A moment hierarchy for spins 1 on a ring of 13

All 13 sites have spin s = 1. H = Σ J Sᵢ·Sⱼ over 13 bonds:
J = 1 on 1–2, 1–13, 2–3, 3–4, 4–5, 5–6, 6–7, 7–8, 8–9, 9–10, 10–11, 11–12, 12–13
It has 1,594,323 states and 26 site symmetries. Enclose its ground-state energy E₀.

Bounds are rounded outwards (lower ones down, upper ones up), and μ is rounded up. Gaps and percentages come from the printed bounds.

Luttinger–Tisza. The matrix J has det(x − J) = (x − 2)(x⁶ + x⁵ − 5x⁴ − 4x³ + 6x² + 3x − 1)². Its lowest eigenvalue is about −1.9419 (2-fold), so J + μ ⪰ 0 for μ = 1.942. Then H + ½Σ μSᵢ² is a sum of squares, and E₀ ≥ −½Σ μ s(s+1) = −½(13×1.942×2) ≥ −25.246. With s² instead, unentangled states have ⟨H⟩ ≥ −12.623.

Or split H into solvable pieces and their symmetry images, and add up the minima. S(A) sums the spins on the sites A:
  0.5 S₁·S(2,13) ≥ −0.5×1×(2 + 1) = −1.5 [13 images]
Pairs in several pieces get their full J: 2×0.5 = 1 on 1–2 (and pairs equivalent by symmetry). So E₀ ≥ −13×1.5 = −19.5. Luttinger–Tisza's optimum would make 0.5 S₁·S(2,13) ≈ −1.94, below its minimum.

Singlets on 1–13, 3–4, 5–6, 7–8, 9–10, 11–12 give E₀ ≤ −6×2 = −12.

Matrix-product states of spin 0 keeping 10, 30 and 100 multiplets (0.5 s) certify E₀ ≤ −18.166, −18.169 and −18.169. From below, minimize ⟨H⟩ over moments that obey ⟨O†O⟩ ≥ 0 for O in a growing span of operators, and two commutator conditions that any ground state meets. Quadratics are Sᵢ·Sⱼ, Sᵢ×Sⱼ and the symmetric traceless tensors SᵢᵃSⱼᵇ (also with i = j). Gaps are relative to the best trial energy, −18.169:
  the identity and the 13 spins, which is Luttinger–Tisza with the best μ (6 moments, <0.1 s): E₀ ≥ −25.245, gap 39%
  + quadratics on the 13 bonds (34 moments, <0.1 s): E₀ ≥ −18.750, gap 3.2%
  + quadratics on 26 pairs within distance 2 (68 moments, <0.1 s): E₀ ≥ −18.643, gap 2.6%
  + quadratics on all 78 pairs (153 moments, 0.1 s): E₀ ≥ −18.368, gap 1.1%
  + ⟨[H, Sᵢ·Sⱼ×Sₖ]⟩ = 0 (153 moments, <0.1 s): E₀ ≥ −18.363, gap 1.1%
  + ⟨[O†, [H, O]]⟩ ≥ 0 (153 moments, 0.3 s): E₀ ≥ −18.309, gap 0.77%
  + Sᵢ(Sⱼ·Sₖ) and Sᵢ·Sⱼ×Sₖ on connected sites (249 moments, 0.4 s): E₀ ≥ −18.232, gap 0.35%
So −1.4025 ≤ E₀/13 ≤ −1.3976. Entanglement gains at least −12.623 + 18.169 = 5.546, and the enclosure's width, 0.063, is 1.1% of that.

The quadratics gain 6.877 in reaching −18.368. That bound falls to −18.623 (4% of the gain lost) without Sᵢ·Sⱼ, falls to −21.078 (39% of the gain lost) without Sᵢ×Sⱼ and falls to −18.394 (under 1% of the gain lost) without the tensors.

Uncertified mean ⟨Sᵢ·Sⱼ⟩ in the last relaxation (trial state in brackets):
  distance 1: −1.403 (−1.398) on 13 pairs like 1–2
  distance 2: 0.731 (0.721) on 13 pairs like 1–3
  distance 3: −0.528 (−0.515) on 13 pairs like 1–4
  distance 4: 0.332 (0.319) on 13 pairs like 1–5
  distance 5: −0.194 (−0.185) on 13 pairs like 1–6
  distance 6: 0.061 (0.058) on 13 pairs like 1–7
The pieces' gap of 7.3% arises as the trial state's unrounded correlations give 0.5 S₁·S(2,13) ≈ −1.40 against −1.5.

With ⟨H⟩ at most the trial energy, quadratics and commutators certify that in any ground state ⟨Sᵢ·Sⱼ⟩, averaged over the 13 pairs like 1–3, is in [0.668, 0.774], out of [−2, 1]. Likewise S(S+1) ≤ 1, so the total spin is 0.